Ground-space overlaps and the gap of a 5-state chain with a matrix-product ground state

On an infinite chain with the states |0⟩, |1⟩, |2⟩, |3⟩, |4⟩, Ω has amplitudes ⋯A(s₁)A(s₂)⋯, where
A(0) = [[1,0,0], [0,1,1], [0,−1,1]]
A(1) = [[1,0,0], [0,0,−1], [0,1,−1]]
A(2) = [[0,1,0], [−1,0,0], [1,0,0]]
A(3) = [[1,0,0], [0,−1,−1], [0,−1,1]]
A(4) = [[0,1,1], [−1,0,0], [−1,0,0]]
In H = Σhᵢ, each h projects 2 adjacent sites on the kernel of their density matrix in Ω. Bound the bulk gap Δ.

All bounds are rounded outwards (lower ones down, upper ones up). Percentages come from the printed bounds.

The entries of A(s₁)A(s₂) give the 2-site states that occur in Ω:
(1,1): |00⟩ + |01⟩ + |03⟩ + |10⟩ + |11⟩ + |13⟩ − |22⟩ − |24⟩ + |30⟩ + |31⟩ + |33⟩ − 2|44⟩
(1,2): |02⟩ + |04⟩ + |12⟩ + |14⟩ + |20⟩ − |23⟩ + |32⟩ + |34⟩ + |41⟩ − 2|43⟩
(1,3): |04⟩ + |14⟩ + |20⟩ − |21⟩ − |23⟩ + |34⟩ + 2|40⟩ − 2|41⟩
(2,1): −2|04⟩ − |12⟩ + |14⟩ − |20⟩ − |21⟩ − |23⟩ + 2|34⟩ − |40⟩ − |41⟩ − |43⟩
(2,2): |01⟩ − 2|03⟩ + |10⟩ − |11⟩ + |13⟩ − |22⟩ − |24⟩ − |31⟩ + 2|33⟩ − |42⟩ − |44⟩
(2,3): 2|00⟩ − 2|01⟩ − |10⟩ + |11⟩ − |13⟩ − |24⟩ − 2|30⟩ + 2|31⟩ − |44⟩
(3,1): 2|02⟩ − 2|12⟩ + |20⟩ + |21⟩ + |23⟩ + 2|32⟩ − |40⟩ − |41⟩ − |43⟩
(3,2): −2|00⟩ + |01⟩ + 2|10⟩ − |11⟩ + |22⟩ + |24⟩ − 2|30⟩ + |31⟩ − |42⟩ − |44⟩
(3,3): 2|03⟩ − 2|13⟩ + |24⟩ + 2|33⟩ − |44⟩
They span 9 of 25 dimensions. Products of length 2 span all 3×3 matrices and 3 sites have exactly 9 zero-energy states. So on any longer stretch those differ only by their end indices, and Ω is the infinite chain's only one.

Lower bounds. Let εₘ be the least nonzero level of m consecutive terms with open ends. Terms more than 1 apart commute, so their products are ≥ 0, and ‖h‖ ≤ 1. Squaring the block and adding its translates, as Knabe did, then gives Δ ≥ (mεₘ − 1)/(m − 1), which no length below makes positive. A semidefinite program also looks for a γ for which H² − γH splits into positive m-term pieces and positive distant products, so Δ ≥ γ.
m | largest matrix | εₘ ≥ | unknowns in the program | γ | seconds
2 | 63 | 0.0632 | 72 | fails (≈ −0.36) | 0.07
3 | 313 | 0.0650 | – | not run | 0.1

The transfer map E(X) = ΣA(s)XA(s)ᵀ is [[3,2,1,1,1], [2,2,2,2,3], [0,0,0,−1,1], [0,0,−1,0,1], [2,3,−3,−3,3]] on X₁₁,X₂₂,X₂₃,X₃₂,X₃₃ and [[0,−1,−2,−1], [−1,1,0,−1], [−2,−1,0,−1], [0,−1,−1,1]] on X₁₂,X₁₃,X₂₁,X₃₁. From (x − 1)²(x − 2)²(x − 7)(x² + 2x − 2)(x² + x + 5) = 0 its top eigenvalue is λ = 7, with left eigenvector L = diag(1, 1, 1) and right R = [[53,0,0], [0,66,8], [0,8,64]]. The next in modulus is −2.73, so the correlation length is 1.06.

Inner products of n-site ground states are entries of Eⁿ, here block by block:
E²: [[15,13,3,3,14], [16,17,−5,−5,21], [2,3,−2,−3,2], [2,3,−3,−2,2], [18,19,2,2,14]]; [[5,2,1,2], [−1,3,3,−1], [1,2,5,2], [3,−1,−1,3]]
E³: [[99,98,−4,−4,102], [124,129,−8,−8,120], [16,16,5,4,12], [16,16,4,5,12], [120,116,12,12,121]]; [[−4,−6,−12,−6], [−9,2,3,−6], [−12,−6,−4,−6], [3,−6,−9,2]]
They fix δ = ‖G_XY G_YZ − G_XYZ‖, where G projects on the zero-energy states of adjacent stretches X, Y, Z. Following Fannes, Nachtergaele and Werner, cover the chain by blocks XY of m terms, s = |X| = |Z| sites apart. Each is at least εₘ(1 − G), and those projectors add up to an operator with gap at least 1 − 2δ. Averaging over the s placements gives Δ ≥ (s/m)εₘ(1 − 2δ):
2+1+2 sites: δ ≤ 0.832, no bound
2+2+2 sites: δ ≤ 0.225, Δ ≥ (2/3)·0.0650·0.55 ≥ 0.0238
Nachtergaele's martingale method instead sorts an excitation by the leftmost site Z at which it leaves the ground space. If YZ has n sites and m terms, X is infinite and δ√n < 1, then Δ ≥ εₘ(1 − δ√n)²/m:
∞+2+1 sites: δ ≤ 0.247, δ√3 ≤ 0.428, Δ ≥ 0.0632·0.572²/2 ≥ 0.0103
∞+3+1 sites: δ ≤ 0.0799, δ√4 ≤ 0.16, Δ ≥ 0.0650·0.84²/3 ≥ 0.0152

One site has density matrix [[313,−133,0,21,0], [−133,231,0,11,0], [0,0,172,0,74], [21,11,0,313,0], [0,0,74,0,252]]/1281. A single mode Σₓe^(ikx)(Oₓ − ⟨O⟩)Ω is orthogonal to Ω, so Δ is at most its energy f/S, where f and S are the Fourier sums over all x of ⟨O₀†HOₓ⟩ and of the connected Cₓ = ⟨O₀†Oₓ⟩. Cₓ and S come from unrounded values. The 9 best distinct bounds from the |s⟩⟨t|, with k the best multiple of π/2 or π/3 for each O:
O | ⟨O⟩ | C₀, C₁, C₂ | f | k | S | Δ ≤
|0⟩⟨1| | −19/183 | 0.170, 0.0288, 0.00287 | 0.191 + 0.0400 cos k | 0 | 0.233 | 0.992
|0⟩⟨2| | 0 | 172/1281, 60/2989, 0.00632 | 0.1400 + 0.005732 cos k | 0 | 0.1917 | 0.761
|0⟩⟨3| | 1/61 | 0.244, 0.00564, −0.00784 | 0.2432 + 0.03527 cos k | 2π/3 | 0.2493 | 0.905
|3⟩⟨0| | 1/61 | 0.244, 0.00564, −0.00784 | 0.1986 + 0.02240 cos k | 2π/3 | 0.2493 | 0.752
|3⟩⟨1| | 11/1281 | 0.180, −0.0149, 0.000834 | 0.1648 − 0.01440 cos k | π | 0.2085 | 0.860
|3⟩⟨2| | 0 | 172/1281, 32/8967, 0.00699 | 0.13384 − 0.0040632 cos k | 0 | 0.15519 | 0.837
|3⟩⟨3| | 0.244 | 0.185, 0.00420, 0.00104 | 0.1993 − 0.01091 cos k | 0 | 0.1957 | 0.963
|3⟩⟨4| | 0 | 12/61, −254/8967, 0.0168 | 0.2119 − 0.01503 cos k | π | 0.3030 | 0.749
|4⟩⟨3| | 0 | 313/1281, −254/8967, 0.0168 | 0.2930 − 0.008488 cos k | π | 0.3506 | 0.860
Optimizing a plane wave of one tensor that replaces the A's on 1, 2, 3 sites (36, 180, 900 parameters, 8 s) gives Δ ≤ 0.135, 0.121, 0.119 at k = 7π/12.

So 0.0238 ≤ Δ ≤ 0.119, a width of 80% of the upper bound. Overlapping blocks reach 20% of the upper bound, and the martingale method 13%.